The Jordan–Wigner solution of an XY model with three-spin terms on an open chain of four sites

Each site has a spin ½ with Pauli matrices X, Y, Z, and a string is a product of these. Enclose the lowest eigenvalue E₀ of
  (a) H = 2X₁X₂ + 2X₂X₃ + 2X₃X₄ − 2Y₁Y₂ − 2Y₂Y₃ − 2Y₃Y₄ + X₁Z₂X₃ + X₂Z₃X₄
  (b) H = 2X₁X₂ + 2X₂X₃ + X₃X₄ − Y₁Y₂ + Y₂Y₃ + Y₃Y₄ − 2X₁Z₂X₃ − 2X₂Z₃X₄
  (c) H = X₁X₂ + X₂X₃ − 3X₃X₄ + 2Y₁Y₂ + 2Y₂Y₃ − 2Y₃Y₄ − X₁Z₂X₃ − X₂Z₃X₄
  (d) H = −X₁X₂ + 2X₂X₃ − X₃X₄ − Y₁Y₂ − Y₂Y₃ − Y₃Y₄ + X₁Z₂X₃ + X₂Z₃X₄

Bounds, including intermediate ones, are rounded outwards (lower ones down, upper ones up). Percentages come from the rounded numbers as printed.

(a) Let aⱼ = Z₁⋯Zⱼ₋₁Xⱼ and bⱼ = Z₁⋯Zⱼ₋₁Yⱼ, which all anticommute and square to 1. Then X₁X₂ = ia₂b₁, X₂X₃ = ia₃b₂, X₃X₄ = ia₄b₃, Y₁Y₂ = ia₁b₂, Y₂Y₃ = ia₂b₃, Y₃Y₄ = ia₃b₄, X₁Z₂X₃ = ia₃b₁, X₂Z₃X₄ = ia₄b₂. So H = Σ Mⱼₖ iaⱼbₖ. Rotating the a's and the b's separately makes M diagonal, so the levels are Σ ±ε over its singular values ε.

Here M = [[0, −2, 0, 0], [2, 0, −2, 0], [1, 2, 0, −2], [0, 1, 2, 0]] and MMᵀ = [[4, 0, −4, −2], [0, 8, 2, −4], [−4, 2, 9, 2], [−2, −4, 2, 5]], with characteristic polynomial x⁴ − 26x³ + 201x² − 420x + 256. Its roots x = ε² give
  1.08 < ε < 1.09, where it goes from about 0.16 to −0.89
  1.27 < ε < 1.28, where it goes from about −0.85 to 0.28
  3.3 < ε < 3.31, where it goes from about 5.1 to −3.0
  3.5 < ε < 3.51, where it goes from about −2.6 to 8.8
The lowest level is at least −1.09 − 1.28 − 3.31 − 3.51 = −9.19 and at most −9.150.

So −9.190 ≤ E₀ ≤ −9.150, and the gap 2ε to the next level is at least 2.16. The term-by-term bound, −14, is 52% deeper than this lower bound.

(b) Here M = [[0, −1, 0, 0], [2, 0, 1, 0], [−2, 2, 0, 1], [0, −2, 1, 0]] and MMᵀ = [[1, 0, −2, 2], [0, 5, −4, 1], [−2, −4, 9, −4], [2, 1, −4, 5]], with characteristic polynomial x⁴ − 20x³ + 93x² − 106x + 4. Its roots x = ε² give
  0.19 < ε < 0.2, where it goes from about 0.29 to −0.092
  1.28 < ε < 1.29, where it goes from about −0.78 to 0.65
  2.11 < ε < 2.12, where it goes from about 3.4 to −1.5
  3.71 < ε < 3.72, where it goes from about −97 to 18
The lowest level is at least −0.2 − 1.29 − 2.12 − 3.72 = −7.33 and at most −7.290.

So −7.330 ≤ E₀ ≤ −7.290, and the gap 2ε to the next level is at least 0.38. The term-by-term bound, −12, is 64% deeper than this lower bound.

(c) Here M = [[0, 2, 0, 0], [1, 0, 2, 0], [−1, 1, 0, −2], [0, −1, −3, 0]] and MMᵀ = [[4, 0, 2, −2], [0, 5, −1, −6], [2, −1, 6, −1], [−2, −6, −1, 10]], with characteristic polynomial x⁴ − 25x³ + 178x² − 369x + 144. Its roots x = ε² give
  0.71 < ε < 0.72, where it goes from about 0.082 to −2.9
  1.62 < ε < 1.63, where it goes from about −2.9 to 1.1
  2.74 < ε < 2.75, where it goes from about 4.4 to −8.4
  3.78 < ε < 3.79, where it goes from about −35 to 48
The lowest level is at least −0.72 − 1.63 − 2.75 − 3.79 = −8.89 and at most −8.850.

So −8.890 ≤ E₀ ≤ −8.850, and the gap 2ε to the next level is at least 1.42. The term-by-term bound, −13, is 46% deeper than this lower bound.

(d) Here M = [[0, −1, 0, 0], [−1, 0, −1, 0], [1, 2, 0, −1], [0, 1, −1, 0]] and MMᵀ = [[1, 0, −2, −1], [0, 2, −1, 1], [−2, −1, 6, 2], [−1, 1, 2, 2]], with characteristic polynomial x⁴ − 11x³ + 27x² − 10x + 1. Its roots x = ε² give
  0.43 < ε < 0.44, where it goes from about 0.0057 to −0.0024
  0.48 < ε < 0.49, where it goes from about −0.0024 to 0.0066
  1.71 < ε < 1.72, where it goes from about 0.70 to −0.49
  2.76 < ε < 2.77, where it goes from about −3.6 to 11
The lowest level is at least −0.44 − 0.49 − 1.72 − 2.77 = −5.42 and at most −5.380.

So −5.420 ≤ E₀ ≤ −5.380, and the gap 2ε to the next level is at least 0.86. The term-by-term bound, −9, is 66% deeper than this lower bound.